An electron in a hard sphere with a trigonal field

In atomic units and without spin, H = ½p² + 40(x³ − 3xy²) in the continuum ball r < 1, with ψ = 0 at its wall. Enclose E, the lowest level with L_z ≡ 0 mod 3, odd parity in y and even parity in z. Levels are counted within that sector.

Bounds are rounded outwards (lower ones and floors down, upper ones up). Gaps come from the printed numbers.

Split off U = 40(x³ − 3xy²), which is at least −40 in the ball. The rest separates, and local energies bound its first levels:
level | orbital (m) | at least | with U = −40
1 | 4f (3) | 24.41 | −15.59
2 | 6h (3) | 43.76 | 3.76
3 | 5f (3) | 54.25 | 14.25
4 | 7i (6) | 55.25 | 15.25
5 | 8k (3) | 67.94 | 27.94
6 | 9l (6) | 81.80 | 41.80
7 | 7h (3) | 84.06 | 44.06
8 | 6f (3) | 93.81 | 53.81

Try f = r³(1 − r)Y(3, 3), where Y(ℓ, m) are normalized spherical harmonics with Condon–Shortley signs, taken real and going as sin mφ.
  (x³ − 3xy²)Y(3, 3) = r³[−(4√2145/429)Y(6, 6)], and ⟨r³⟩ = 165/364.
With ⟨½p²⟩ = 55/2, E ≤ 27.5, and the variance is 447.6. Temple's bound E ≥ ⟨H⟩ − variance/(ρ − ⟨H⟩) needs a floor ρ under level 2 but above ⟨H⟩, and 3.76 is too low.

To raise it, replace U by sU − 40(1 − s), so that every level rises with s. A floor ρ for one level then stays valid at larger s. There, each negative root of (H − ρ)v = μ(H − ρ)²v in a basis gives a floor ρ + 1/μ for one of the levels below (Lehmann). With 123 polynomials, and each s chosen beforehand from their Ritz values:
s | floor used | new floors, from level 1 | seconds, given the matrices
0.2 | 53.81 for level 8 | −7.65, 11.71, 21.73, 23.76, 35.88, 49.69, 52.16 | 0.006
0.25 | 52.16 for level 7 | −5.68, 13.68, 23.53, 25.95, 37.84, 51.63 | 0.006
0.55 | 51.63 for level 6 | 5.95, 25.38, 34.23, 39.12, 49.48 | 0.006
0.75 | 49.48 for level 5 | 13.55, 33.06, 41.36, 47.87 | 0.005
0.9 | 47.87 for level 4 | 19.17, 38.74, 46.71 | 0.006
1 | 46.71 for level 3 | 22.87, 42.49 | 0.006
With ρ = 42.49 as the floor for level 2, the single function f gives E ≥ 27.500 − 447.6/14.99 ≥ −3. Four orthogonal functions, each normalized, do better:
function | row of H | row of H² | coefficient
r³(1 − r)Y(3, 3) | 27.5000, 11.4492, −8.5087, 0 | 1203.827, 2111.086, −909.217, −443.097 | 100
r³(1 − r)(r − 3/4)Y(3, 3) | 11.4492, 67.1667, −5.9041, −6.0575 | 2111.086, 8651.551, −1204.436, −1829.964 | −25
r⁶(1 − r)Y(6, 6) | −8.5087, −5.9041, 68.0000, 33.1391 | −909.217, −1204.436, 7944.858, 14195.949 | 17
r⁶(1 − r)(r − 5/6)Y(6, 6) | 0, −6.0575, 33.1391, 144.4000 | −443.097, −1829.964, 14195.949, 47322.012 | −5
That mixture has ⟨H⟩ ≈ 251936.0705/10939 ≈ 23.0310, ⟨H²⟩ ≈ 5873901.107/10939 ≈ 536.969 and variance 6.54, so 22.69 ≤ E ≤ 23.04.

Lehmann's lower bound is Temple's for the best mixture. Here it and Ritz's upper bound use polynomials in r, x, y and z that vanish at the wall, and Δ ≈ 19.6 is the distance to level 2.
degree | functions | Lehmann from 42.49 | Ritz | gap/Δ | seconds, given the matrices
4 | 1 | −3 | 28 | 1.6 | 0.004
5 | 2 | 21.6 | 24.5 | 0.15 | 0.004
6 | 4 | 21.8 | 24.5 | 0.14 | 0.004
7 | 7 | 22.2 | 23.4 | 0.061 | 0.004
8 | 11 | 22.75 | 22.94 | 0.0097 | 0.003
10 | 23 | 22.831 | 22.896 | 0.0033 | 0.004
12 | 41 | 22.8738 | 22.8774 | 1.8e-4 | 0.004
14 | 67 | 22.87630 | 22.87662 | 1.6e-5 | 0.006
17 | 123 | 22.8765963 | 22.8766006 | 2.2e-7 | 0.01
The first floor, 3.76, is below E itself.

The best function has ⟨x³ − 3xy²⟩ ≈ −0.0789 (f has 0), and its largest weights are 0.9503 on Y(3, 3), 0.0481 on Y(6, 6), 8.1e-4 on Y(5, 3), 7.7e-4 on Y(9, 9) and 1.6e-5 on Y(8, 6) (uncertified).

Scaling the applied field:
factor | steps in s | level 2's floor before | after | lower | upper
0.1 | 1 | 39.76 | 43.75 | 24.4005 | 24.4007
0.3 | 1 | 31.76 | 41.88 | 24.2803 | 24.2804
0.7 | 4 | 15.76 | 43.15 | 23.6713 | 23.6714
1 | 6 | 3.76 | 42.49 | 22.8765 | 22.8767
1.3 | 8 | −8.24 | 41.59 | 21.7717 | 21.7718